Proving Temple's hypothesis for ¹A₁, ³B₁ and ³A₁ in He₂H₂⁴⁺ (pair of crossed bonds 3R/2 apart, R = 1.5 bohr)

Two electrons move in the continuum around fixed nuclei: the bonds He(1)–He(2) and H(1)–H(2) have length R and are perpendicular to each other and to the line between their midpoints, which are 3R/2 apart, where R = 1.5. In atomic units Ĥ = h₁ + h₂ + 1/r₁₂, with h = −∇²/2 − 2/r_He(1) − 2/r_He(2) − 1/r_H(1) − 1/r_H(2). Energies omit the nuclear repulsion, 1/1.5 + 4/1.5 + 4·2/2.4875 ≈ 6.549. The point group is C2v, with He(1) at (0.75, 0, −0.75), He(2) at (−0.75, 0, −0.75), H(1) at (0, 0.75, 1.50) and H(2) at (0, −0.75, 1.50). In each of the sectors ¹A₁ (totally symmetric), ³B₁ (transforming like x) and ³A₁, the levels are E₀ ≤ E₁ ≤ …, with each multiplet counted once. How much repulsion must a bound on E₁ keep for Temple's inequality to bound E₀?

Bounds are rounded outwards (lower ones and ρ down, upper ones up). Gaps and widths come from the printed numbers, and the gaps are rounded up.

For a normalized ψ of K symmetrized correlated Gaussians, λ = ⟨Ĥ⟩ is an upper bound and r = (Ĥ − λ)ψ is the residual. If λ < ρ ≤ E₁, then (Ĥ − E₀)(Ĥ − ρ) ≥ 0, which gives Temple's E₀ ≥ λ − ‖r‖²/(ρ − λ). Even with half its kinetic energy, h is certified to stay above −7. So with T the electrons' kinetic energy and any s > 0, Ĥ + c ≥ (T + s)/2 for c = 14 + s/2. Dividing the product by Ĥ + c discounts the residual's short wavelengths, and gives the weighted bound E₀ ≥ λ − μ(ρ + c)/(ρ − λ) for a certified μ ≥ 2⟨r|(T + s)⁻¹|r⟩. Both norms are rounded up far enough to cover the rounding of λ.

The states of h below −0.87 are counted by the eigenvalues above 1 of its Birman–Schwinger kernel. Expanding that in 2024 Sturmians, with a bound on the rest, shows that eigenvalue number 29 is at most 0.965, so there are only 28: 12×a₁ + 7×b₁ + 6×b₂ + 3×a₂. Gaussian orbitals |i⟩ approximate those, and 2×b₂ + 3×a₁ + 2×b₁ + a₂ more, marked °, allow for correlation. Bounds on their residuals prove h ≥ Σ eᵢ|i⟩⟨i| − 0.87(1 − P), where P projects on all 36. These are the main ones used below, with their radius about the centre of charge, their mean inverse distance from each kind of centre (which shows where they sit) and their e:

orbital | √⟨r²⟩ | ⟨1/r_He(1)⟩ | ⟨1/r_H(1)⟩ | e
1a₁ | 1.19 | 1.37 | 0.42 | −4.481
1b₁ | 1.36 | 1.43 | 0.40 | −3.607
2a₁ | 1.66 | 0.54 | 0.95 | −2.952
3a₁ | 2.1 | 0.62 | 0.53 | −2.090
2b₁ | 2.2 | 0.52 | 0.54 | −1.891
4a₁ | 2.4 | 0.56 | 0.41 | −1.869
5a₁ | 2.3 | 0.61 | 0.42 | −1.713
3b₁ | 2.9 | 0.52 | 0.29 | −1.528
6a₁ | 3.0 | 0.39 | 0.44 | −1.489
8a₁ | 3.6 | 0.36 | 0.36 | −1.155
13a₁° | 2.9 | 0.75 | 0.50 | −0.608

Without repulsion a configuration has its bare energy, the sum of its e. A state with an electron outside P is only known to lie above −4.481 − 0.87 = −5.351, a ceiling on every bound from these orbitals. Bazley's projection restores part of the repulsion: by Cauchy–Schwarz, 1/r₁₂ is at least the operator that is (Q r₁₂ Q)⁻¹ on a set Q of configurations and 0 elsewhere, so that replacement lowers every level. A bound is set either by an eigenvalue of the matrix inside Q or by something left outside. Q starts from the lowest two configurations. Each later step adds the lowest one outside if that holds the bound down, and otherwise the one that gains most at that step. The first few give a certificate: with their bare energies D on a diagonal and a rounded matrix M ≥ Q r₁₂ Q, completing squares in D + M⁻¹ − x leaves as many negative ones as there are eigenvalues below x. That is done with the exact M⁻¹ and shown rounded, without terms under 0.0005, and rounding M and x can leave it a little below the table's row for the same configurations. The conclusions use each table's last row, and not these short certificates. Each table also shows how far below λ the two bounds on E₀ fall with that ρ, rounded up.

¹A₁ has 15·16/2 (a₁⊗a₁) + 9·10/2 (b₁⊗b₁) + 8·9/2 (b₂⊗b₂) + 4·5/2 (a₂⊗a₂) = 211 configurations. With K = 128 (52 s), λ = −8.0091589, ‖r‖² = 0.125, s = 2, c = 15 and μ = 1.15×10⁻⁵.

added to Q | its bare energy | ρ set by | ρ | ρ − λ | Temple gap | weighted gap
nothing |  | 1a₁ 2a₁ | −7.433 | 0.5761589 | 0.217 | 0.0001511
(1a₁)² | −4.481 − 4.481 = −8.962 | 1a₁ 2a₁ | −7.433 | 0.5761589 | 0.217 | 0.0001511
1a₁ 2a₁ | −4.481 − 2.952 = −7.433 | (1b₁)² | −7.214 | 0.7951589 | 0.158 | 0.0001127
(1b₁)² | −3.607 − 3.607 = −7.214 | Q's matrix | −6.961 | 1.0481589 | 0.120 | 0.0000883
1a₁ 3a₁ | −4.481 − 2.090 = −6.571 | Q's matrix | −6.952 | 1.0571589 | 0.119 | 0.0000876
1a₁ 6a₁ | −4.481 − 1.489 = −5.970 | Q's matrix | −6.946 | 1.0631589 | 0.118 | 0.0000872
(2a₁)² | −2.952 − 2.952 = −5.904 | Q's matrix | −6.942 | 1.0671589 | 0.118 | 0.0000869
all 211 |  | Q's matrix | −6.919 | 1.0901589 | 0.115 | 0.0000853

Dropping the repulsion already gives ρ > λ. For the first three, with x = −6.961:

rows of M | rows of M⁻¹, to four decimals | diagonal of D + M⁻¹ − x
1.252  −0.150  −0.352 | 0.8654  0.0651  0.2096 | −1.1356
−0.150  2.141  −0.046 | 0.0651  0.4723  0.0304 | 0.0003
−0.352  −0.046  1.468 | 0.2096  0.0304  0.7324 | 0.4794

The quadratic form is about −1.136(v₁ − 0.057v₂ − 0.185v₃)² + 0.518(v₃ + 0.082v₂)² + 0.0005v₂². Outside Q nothing is below 1a₁ 3a₁ at −6.571, so E₁ ≥ −6.961.

³B₁ has 15·9 (a₁⊗b₁) + 8·4 (b₂⊗a₂) = 167 configurations. With K = 128 (52 s), λ = −7.4437296, ‖r‖² = 0.129, s = 2, c = 15 and μ = 8.51×10⁻⁶.

added to Q | its bare energy | ρ set by | ρ | ρ − λ | Temple gap | weighted gap
nothing |  | 1b₁ 2a₁ | −6.559 | 0.8847296 | 0.146 | 0.0000812
1a₁ 1b₁ | −4.481 − 3.607 = −8.088 | 1b₁ 2a₁ | −6.559 | 0.8847296 | 0.146 | 0.0000812
1b₁ 2a₁ | −3.607 − 2.952 = −6.559 | 1a₁ 2b₁ | −6.372 | 1.0717296 | 0.121 | 0.0000686
1a₁ 2b₁ | −4.481 − 1.891 = −6.372 | Q's matrix | −6.130 | 1.3137296 | 0.0982 | 0.0000575
1b₁ 3a₁ | −3.607 − 2.090 = −5.697 | Q's matrix | −6.124 | 1.3197296 | 0.0978 | 0.0000573
1b₁ 6a₁ | −3.607 − 1.489 = −5.096 | Q's matrix | −6.120 | 1.3237296 | 0.0975 | 0.0000571
2a₁ 3b₁ | −2.952 − 1.528 = −4.480 | Q's matrix | −6.117 | 1.3267296 | 0.0973 | 0.0000570
all 167 |  | Q's matrix | −6.101 | 1.3427296 | 0.0961 | 0.0000565

Dropping the repulsion already gives ρ > λ. For the first three, with x = −6.13:

rows of M | rows of M⁻¹, to four decimals | diagonal of D + M⁻¹ − x
1.726  −0.074  −0.147 | 0.5829  0.0166  0.0333 | −1.3751
−0.074  2.321  0.135 | 0.0166  0.4327  −0.0223 | 0.0037
−0.147  0.135  2.505 | 0.0333  −0.0223  0.4024 | 0.1604

The quadratic form is about −1.375(v₁ − 0.012v₂ − 0.024v₃)² + 0.161(v₃ − 0.136v₂)² + 0.0009v₂². Outside Q nothing is below 1a₁ 3b₁ at −6.009, so E₁ ≥ −6.13.

³A₁ has 15·14/2 (a₁⊗a₁) + 9·8/2 (b₁⊗b₁) + 8·7/2 (b₂⊗b₂) + 4·3/2 (a₂⊗a₂) = 175 configurations. With K = 128 (45 s), λ = −6.951205, ‖r‖² = 0.114, s = 5, c = 16.5 and μ = 2.61×10⁻⁵.

added to Q | its bare energy | ρ set by | ρ | ρ − λ | Temple gap | weighted gap
nothing |  | 1a₁ 3a₁ | −6.571 | 0.380205 | 0.300 | 0.000682
1a₁ 2a₁ | −4.481 − 2.952 = −7.433 | 1a₁ 3a₁ | −6.571 | 0.380205 | 0.300 | 0.000682
1a₁ 3a₁ | −4.481 − 2.090 = −6.571 | 1a₁ 4a₁ | −6.350 | 0.601205 | 0.190 | 0.000441
1a₁ 4a₁ | −4.481 − 1.869 = −6.350 | 1a₁ 5a₁ | −6.194 | 0.757205 | 0.151 | 0.000356
1a₁ 5a₁ | −4.481 − 1.713 = −6.194 | Q's matrix | −6.093 | 0.858205 | 0.133 | 0.000317
1a₁ 8a₁ | −4.481 − 1.155 = −5.636 | Q's matrix | −6.084 | 0.867205 | 0.132 | 0.000314
1a₁ 13a₁° | −4.481 − 0.608 = −5.089 | Q's matrix | −6.078 | 0.873205 | 0.131 | 0.000312
all 175 |  | Q's matrix | −6.052 | 0.899205 | 0.127 | 0.000304

Dropping the repulsion already gives ρ > λ. For the first three, with x = −6.096:

rows of M | rows of M⁻¹, to four decimals | diagonal of D + M⁻¹ − x
2.28  −0.35  −0.09 | 0.4504  0.0723  0.0169 | −0.8866
−0.35  2.18  0.00 | 0.0723  0.4703  0.0027 | −0.0047
−0.09  0.00  2.40 | 0.0169  0.0027  0.4173 | 0.1633

The quadratic form is about −0.887(v₁ − 0.082v₂ − 0.019v₃)² + 0.164(v₃ + 0.025v₂)² + 0.0011v₂². Outside Q nothing is below 1a₁ 5a₁ at −6.194, so E₁ ≥ −6.194.

Below, E₀ is enclosed by λ and the smallest gap. Separate Ritz calculations bound E₁ from above. The width of E₀'s enclosure is given relative to the ionization energy (the ion's ground energy, from a separate trial function, less this level's upper bound: −4.477 + 8.009 = 3.532 for ¹A₁, −4.477 + 7.443 = 2.966 for ³B₁, −4.477 + 6.951 = 2.474 for ³A₁).

sector | leading configurations of E₀ → E₁ (uncertified) | E₀ | width | E₁ | E₁ − E₀
¹A₁ | (1a₁)² (95%) → 1a₁ 2a₁ (94%) | [−8.0092442, −8.0091589] | 0.0024% | [−6.919, −6.901] | [1.090, 1.109]
³B₁ | 1a₁ 1b₁ (99%) → 1b₁ 2a₁ (96%) | [−7.4437861, −7.4437296] | 0.0019% | [−6.101, −6.088] | [1.342, 1.356]
³A₁ | 1a₁ 2a₁ (98%) → 1a₁ 3a₁ (96%) | [−6.951509, −6.951205] | 0.012% | [−6.052, −6.031] | [0.899, 0.921]

The second Ritz value of ψ's Gaussians, −6.891 in ¹A₁, −6.073 in ³B₁ and −6.013 in ³A₁, is above E₁ and would be a false ρ. The lowest triplet is ³B₁, as the same methods give ³A₁ ≥ −6.951509, ³B₂ ≥ −6.377 and ³A₂ ≥ −5.665.